Effective mass along ∇z from the ground state's density, in a rhombohedral lattice with space group R3̄c

In the infinite continuum, H = −∇² + (∇²√ρ)/√ρ has ground state √ρ, where

ρ = 1 − 0.3 C₁ + 0.2 C₂
C₁ = cos(x − 2z) + cos(y + 2z) + cos(x − y + 2z)
C₂ = [sin(2x − y) − sin(x − 2y) − sin(x + y)] sin 3z

The coordinates are the phases of the reciprocal basis vectors, in which ∇² = ∂x² + ∂x∂y + ∂y² + 0.75∂z². For small k along ∇z the lowest band is φ|k|². Bound φ = m/m*, which is also a mean-field condensate's superfluid fraction at this density.

Bounds are rounded outwards (lower ones down, upper ones up). Percentages come from the printed numbers.

For periodic u, the state √ρ exp(iκ(z + u)) has energy κ²J, where J = ⟨ρ|∇(z + u)|²⟩ is a mean over the cell. The best u is exact to order κ², so φ = min J/0.75. Subdividing the cell proves 0.09 ≤ ρ ≤ 1.91, so φ ≥ 0.09. By Cauchy–Schwarz, any conserved current also gives a lower bound. A uniform one gives φ ≥ 1/⟨1/ρ⟩ ≥ 0.77, and straight streamlines (Leggett) the mean of each line's harmonic mean, φ ≥ 0.80. At fixed z, ρ averages to 1, so no u(z) improves on φ ≤ 1.

Any u has a residual r = ∇·ρ∇(z + u), and correcting it would lower J by exactly ⟨r (−∇·ρ∇)⁻¹ r⟩. Replacing ρ there by its extremes puts the minimum between J − R/0.09 and J − R/1.91, where R = ⟨r (−∇²)⁻¹ r⟩. These eleven waves are needed, with −∇²f = tf:

wave | t | mean square
f₁ = sin(x − 2z) − sin(y + 2z) − sin(x − y + 2z) | 4 | 3/2
f₂ = [sin(2x − y) − sin(x − 2y) − sin(x + y)] cos 3z | 9.75 | 3/4
f₃ = sin(3x − 2y − z) + sin(3x − y + z) − sin(2x − 3y − z) − sin(2x + y + z) − sin(x − 3y + z) − sin(x + 2y − z) | 7.75 | 3
f₄ = sin(x + 4z) − sin(y − 4z) − sin(x − y − 4z) | 13 | 3/2
f₅ = sin(2x − 4z) − sin(2y + 4z) − sin(2x − 2y + 4z) | 16 | 3/2
f₆ = sin(3x − 2y + 5z) + sin(3x − y − 5z) − sin(2x − 3y + 5z) − sin(2x + y − 5z) − sin(x − 3y − 5z) − sin(x + 2y + 5z) | 25.75 | 3
f₇ = sin 6z | 27 | 1/2
f₈ = [cos(2x − y) + cos(x − 2y) + cos(x + y)] sin 6z | 30 | 3/4
f₉ = sin(3x + 6z) − sin(3y − 6z) − sin(3x − 3y − 6z) | 36 | 3/2
f₁₀ = sin(3x − 6z) − sin(3y + 6z) − sin(3x − 3y + 6z) | 36 | 3/2
f₁₁ = [cos(4x − 2y) + cos(2x − 4y) + cos(2x + 2y)] sin 6z | 39 | 3/4

∇z·∇C₁ = 1.5 f₁ and ∇z·∇C₂ = 2.25 f₂. So u = 0 has r = −0.45 f₁ + 0.45 f₂ and R = 0.45²×(3/2)/4 + 0.45²×(3/4)/9.75 ≈ 0.09151, giving −0.36 ≤ φ ≤ 0.94, which gains nothing from below. Next vary u in f₁ and f₂.

−∇·(C₁∇f₁) = −(13/2) f₄ + 4 f₅
−∇·(C₂∇f₁) = −(1/4) f₃ + (5/2) f₆
−∇·(C₁∇f₂) = (27/16) f₃ + (63/16) f₆
−∇·(C₂∇f₂) = (81/8) f₇ − (15/2) f₈ + (9/2) f₉ − (9/2) f₁₀ − (39/8) f₁₁

With coefficients c₁ and c₂, J = 0.75 + 1.35 c₁ − 0.675 c₂ + 6 c₁² + 7.3125 c₂². Near its minimum, u = −0.11 f₁ + 0.05 f₂ has J ≈ 0.659 and
r = −0.01 f₁ − 0.0375 f₂ + 0.0198125 f₃ + 0.2145 f₄ − 0.132 f₅ + 0.1140625 f₆ − 0.10125 f₇ + 0.075 f₈ − 0.045 f₉ + 0.045 f₁₀ + 0.04875 f₁₁.
Then R ≈ 0.00930 (its largest parts being 57% from f₄, 18% from f₅ and 16% from f₆), so 0.74 ≤ φ ≤ 0.88. The best u has the symmetry of ∇z·∇ρ, and all such waves up to a cutoff give:

symmetrized waves in u | J/0.75 ≤ | φ ≥ | φ ≤ | width/(1 − φ) | time
5 with t ≤ 9.75 | 0.88 | 0.74 | 0.88 | 101% | 1 ms
11 with t ≤ 18.75 | 0.867 | 0.819 | 0.865 | 33% | 4 ms
25 with t ≤ 30 | 0.8622 | 0.8526 | 0.8618 | 6.6% | 5 ms
58 with t ≤ 52 | 0.8614 | 0.8577 | 0.8613 | 2.6% | 5 ms
128 with t ≤ 88.75 | 0.86096 | 0.86041 | 0.86093 | 0.37% | 18 ms
282 with t ≤ 148.75 | 0.860889 | 0.860788 | 0.860884 | 0.069% | 26 ms
510 with t ≤ 220 | 0.860874 | 0.860860 | 0.860873 | 0.0093% | 65 ms

So 1.161611 ≤ m*/m ≤ 1.161630. Second order in ρ − 1 gives 1 − 0.09151/0.75, which is provably too high, by about 12% of 1 − φ. Along ∇x, φ lies in [0.976, 0.977], so that direction is lighter.

Changing the modulation gives:

ρ | second order | certified φ
1 − 0.15 C₁ + 0.1 C₂ | 0.969 | [0.968, 0.969]
1 + 0.2 C₂ | 0.979 | [0.978, 0.979]
1 − 0.3 C₁ | 0.899 | [0.885, 0.886]